The ⁸H terms of h¹⁵ with Coulomb repulsion on a sphere: a test of Hund's second rule by pair counting

15 electrons occupy the 22 states of one l = 5 shell, without spin–orbit coupling. With n_λ the number of pairs of orbital angular momentum λ,
H = 100 n₀ + 24 n₁ + 26 n₂ + n₃ + 4 n₄ − 11 n₅ − 5 n₆ − 16 n₇ − 5 n₈ − 14 n₉ + 21 n₁₀,
scaled and rounded from Coulomb repulsion on a sphere's surface, less its monopole part. Bound E, the lowest of the two ⁸H terms, and compare it with the term that Hund's rules pick.

Bounds are rounded outwards (lower ones down, upper ones up), the certificate's collected terms down, and the distance to Hund's term up. Gaps and percentages come from the printed numbers.

Hund's term ⁸T occurs once and contains the determinant with m = 5, …, −5 up and m = 5, 4, 3, 2 down. That has n₀ = 4/11, n₁ = 45/11, n₂ = 20/11, n₃ = 105/11, n₄ = 36/11, n₅ = 202/13, n₆ = 52/11, n₇ ≈ 22.15, n₈ = 68/11, n₉ ≈ 29.67 and n₁₀ = 84/11, so, from the unrounded numbers, E(⁸T) ≈ −630.51.

Minimizing ⟨H⟩ over mean n_λ ≥ 0, under conditions that every state obeys, bounds E from below. Of the 105 pairs, spin 7/2 makes Y = n₁ + n₃ + n₅ + n₇ + n₉ = S(S + 1)/2 + 3·15·13/8 = 81 triplets. L = 5 fixes X = 2 n₁ + 6 n₂ + 12 n₃ + 20 n₄ + 30 n₅ + 42 n₆ + 56 n₇ + 72 n₈ + 90 n₉ + 110 n₁₀ at 30 + 15·13·30 = 5880. So E ≥ −1416.0, at n₆ = 64/5, n₇ = 81 and n₈ = 56/5. The squares of the charge and spin multipoles of rank k ≤ 10 can't be negative: G_k = 15 + 2 Σ R_k n_λ ≥ 0 and G′_k = 45 + 2 (Σ_(λ odd) − 3 Σ_(λ even)) R_k n_λ ≥ 0, with the 6j symbol R_k = 11(−1)^λ{5 5 λ; 5 5 k}. The seven holes form pairs too. In a channel of w = 2λ + 1 (singlet) or 3(2λ + 1) (triplet) states, reordering the operators counts h_λ = n_λ + w(1 − 2·15/22) ≥ 0 of them, so n₀ ≥ 4/11, n₁ ≥ 36/11, n₂ ≥ 20/11, n₃ ≥ 84/11, n₄ ≥ 36/11, n₅ ≥ 12, n₆ ≥ 52/11, n₇ ≥ 180/11, n₈ ≥ 68/11, n₉ ≥ 228/11 and n₁₀ ≥ 84/11. With v particles unpaired (the seniority), the quasi-spin Casimir gives n₀ = (15 − v)(9 − v)/44. Only v = 7 occurs here, so n₀ = 4/11.

Each step imposes the violated condition that raises the bound most. Only the closest runners-up are named, and bounds come from the unrounded minima.
1. G₂ = 15 + (390 n₀ + 351 n₁ + 277 n₂ + 176 n₃ + 60 n₄ − 55 n₅ − 149 n₆ − 198 n₇ − 174 n₈ − 45 n₉ + 225 n₁₀)/195 is −87.0 there. Imposing G₂ ≥ 0 gives E ≥ −958.6, at n₄ ≈ 22.10, n₅ ≈ 32.20, n₆ ≈ 1.90 and n₉ ≈ 48.80. In its place, n₁₀ ≥ 84/11 would give −1182.3, n₁ ≥ 36/11 would give −1285.1 and n₃ ≥ 84/11 would give −1286.2.
2. G₄ = 15 + (234 n₀ + 156 n₁ + 36 n₂ − 69 n₃ − 107 n₄ − 60 n₅ + 36 n₆ + 96 n₇ + 36 n₈ − 108 n₉ + 36 n₁₀)/117 is −66.2 there. Imposing G₄ ≥ 0 gives E ≥ −747.8, at n₃ ≈ 25.76, n₆ ≈ 17.46, n₇ ≈ 25.12, n₉ ≈ 30.12 and n₁₀ = 445/68. In its place, n₁₀ ≥ 84/11 would give −837.0, n₁ ≥ 36/11 would give −898.6 and n₇ ≥ 180/11 would give −908.9.
3. G₆ = 15 + (13260 n₀ + 3978 n₁ − 5066 n₂ − 5032 n₃ + 2040 n₄ + 5015 n₅ − 1271 n₆ − 4878 n₇ + 4614 n₈ − 1665 n₉ + 225 n₁₀)/6630 is −33.7 there. Imposing G₆ ≥ 0 gives E ≥ −703.0, at n₁ ≈ 12.03, n₃ ≈ 6.12, n₅ ≈ 8.26, n₆ = 24, n₇ ≈ 11.36 and n₉ ≈ 43.23. In its place, n₅ ≥ 12 would give −716.1.
4. Imposing n₀ ≥ 4/11 gives E ≥ −681.8, at n₀ = 4/11, n₁ ≈ 11.48, n₃ ≈ 6.43, n₅ ≈ 8.23, n₆ = 260/11, n₇ ≈ 11.67 and n₉ ≈ 43.19. In its place, G₁₀ (which was −9.3) would give −689.1.
5. Imposing n₁₀ ≥ 84/11 gives E ≥ −670.0, at n₀ = 4/11, n₁ ≈ 4.29, n₃ ≈ 11.09, n₅ ≈ 17.90, n₆ = 16, n₇ ≈ 17.81, n₉ ≈ 29.91 and n₁₀ = 84/11. In its place, G₁₀ (which was −7.9) would give −670.0.
6. Imposing n₂ ≥ 20/11 gives E ≥ −661.7, at n₀ = 4/11, n₁ ≈ 3.54, n₂ = 20/11, n₃ ≈ 9.63, n₅ ≈ 19.28, n₆ = 156/11, n₇ ≈ 18.74, n₉ ≈ 29.81 and n₁₀ = 84/11. In its place, n₄ ≥ 36/11 would give −667.3.
7. Imposing n₄ ≥ 36/11 gives E ≥ −659.1, at n₀ = 4/11, n₁ ≈ 3.60, n₂ = 20/11, n₃ ≈ 8.27, n₄ = 36/11, n₅ ≈ 18.23, n₆ = 120/11, n₇ ≈ 21.46, n₉ ≈ 29.45 and n₁₀ = 84/11. In its place, n₈ ≥ 68/11 would give −660.8.
8. Imposing n₈ ≥ 68/11 gives E ≥ −658.1, at n₀ = 4/11, n₁ = 45/22, n₂ = 20/11, n₃ = 165/13, n₄ = 36/11, n₅ = 885/52, n₆ = 52/11, n₇ ≈ 22.91, n₈ = 68/11, n₉ ≈ 26.34 and n₁₀ = 84/11. In its place, G₅ (which was −9.9) would give −658.6.
9. Imposing n₁ ≥ 36/11 gives E ≥ −646.7, at n₀ = 4/11, n₁ = 36/11, n₂ = 20/11, n₃ ≈ 9.42, n₄ = 36/11, n₅ ≈ 20.48, n₆ = 52/11, n₇ ≈ 21.13, n₈ = 68/11, n₉ ≈ 26.70 and n₁₀ = 84/11. In its place, G₉ (which was −2.3) would give −656.6.
10. G₈ = 15 + (41990 n₀ − 8398 n₁ − 18734 n₂ + 14212 n₃ + 6460 n₄ − 17765 n₅ + 14611 n₆ − 6897 n₇ + 2001 n₈ − 335 n₉ + 25 n₁₀)/20995 is −0.63 there. Imposing G₈ ≥ 0 gives E ≥ −645.0, at n₀ = 4/11, n₁ = 36/11, n₂ = 20/11, n₃ ≈ 9.73, n₄ = 36/11, n₅ ≈ 19.80, n₆ = 52/11, n₇ ≈ 21.62, n₈ = 68/11, n₉ ≈ 26.58 and n₁₀ = 84/11.
Now all 31 hold. For a certificate, subtract the conditions with rounded multipliers, collect terms, and give all 105 pairs the lowest coefficient:
H ≥ H − 5.4367 G₂ − 82.809 h₀ − 23.512 h₁₀ − 19.971 h₂ − 2.1872 h₄ − 4.9592 h₈ − 19.998 h₁ − 2.5822 G₈ + 5.7233 (Y − 81) + 0.090375 (X − 5880)
≥ −766.0434 + 1.1532 n₀ + 1.1528 n₁ + 1.1524 n₂ + 1.1528 n₃ + 1.1529 n₄ + 1.1529 n₅ + 1.1529 n₆ + 1.1529 n₇ + 1.1529 n₈ + 1.1528 n₉ + 1.1530 n₁₀
≥ −766.0434 + 105·1.1524 ≥ −645.1. The unrounded certificate, which isn't printed, proves the stronger −645.0.

The best ⁸H vector in 16 determinants, with n_λ ≈ 0.36, 4.09, 1.82, 10.23, 3.27, 17.46, 4.73, 22.47, 6.18, 26.74, 7.64, gives E ≤ −615.0. Its excess of 30.1 over −645.1 comes from the certificate's terms (multiplier times value in the unrounded state), led by 19.998·0.818 for h₁ (54%), 5.4367·1.69 for G₂ (31%) and 2.5822·1.70 for G₈ (15%). The linear program (7 ms) leaves a gap of 192% of 15.6, that vector's distance to ⁸T. For O cubic in the fermion operators, O†O + OO† ≥ 0 has no three-body part. These T1 and T2 conditions (0.2 s) raise the bound to −625.1 (gap 65%).
So 5.4 ≤ E − E(⁸T) ≤ 15.6, with the lower bound from the run with T1 and T2, whose own certificate isn't printed. The ⁸H terms obey Hund's second rule, though the linear program alone can't show it.

Lower and upper bounds on the lowest term of each of these types, measured from ⁸T:
term | how many | linear program | + T1, T2 | at most
⁸S | 1 | −11.0 | 8.3 | 69.5
⁸D | 3 | −12.0 | 7.7 | 14.6
⁸F | 1 | −12.9 | 7.2 | 52.0
⁸G | 3 | −13.6 | 6.4 | 21.3
⁸H | 2 | −14.5 | 5.4 | 15.6
⁸I | 3 | −15.6 | 4.3 | 21.2
⁸K | 2 | −16.9 | 3.0 | 21.8
⁸L | 3 | −17.9 | 1.5 | 11.9
⁸M | 1 | −18.7 | −0.2 | 26.9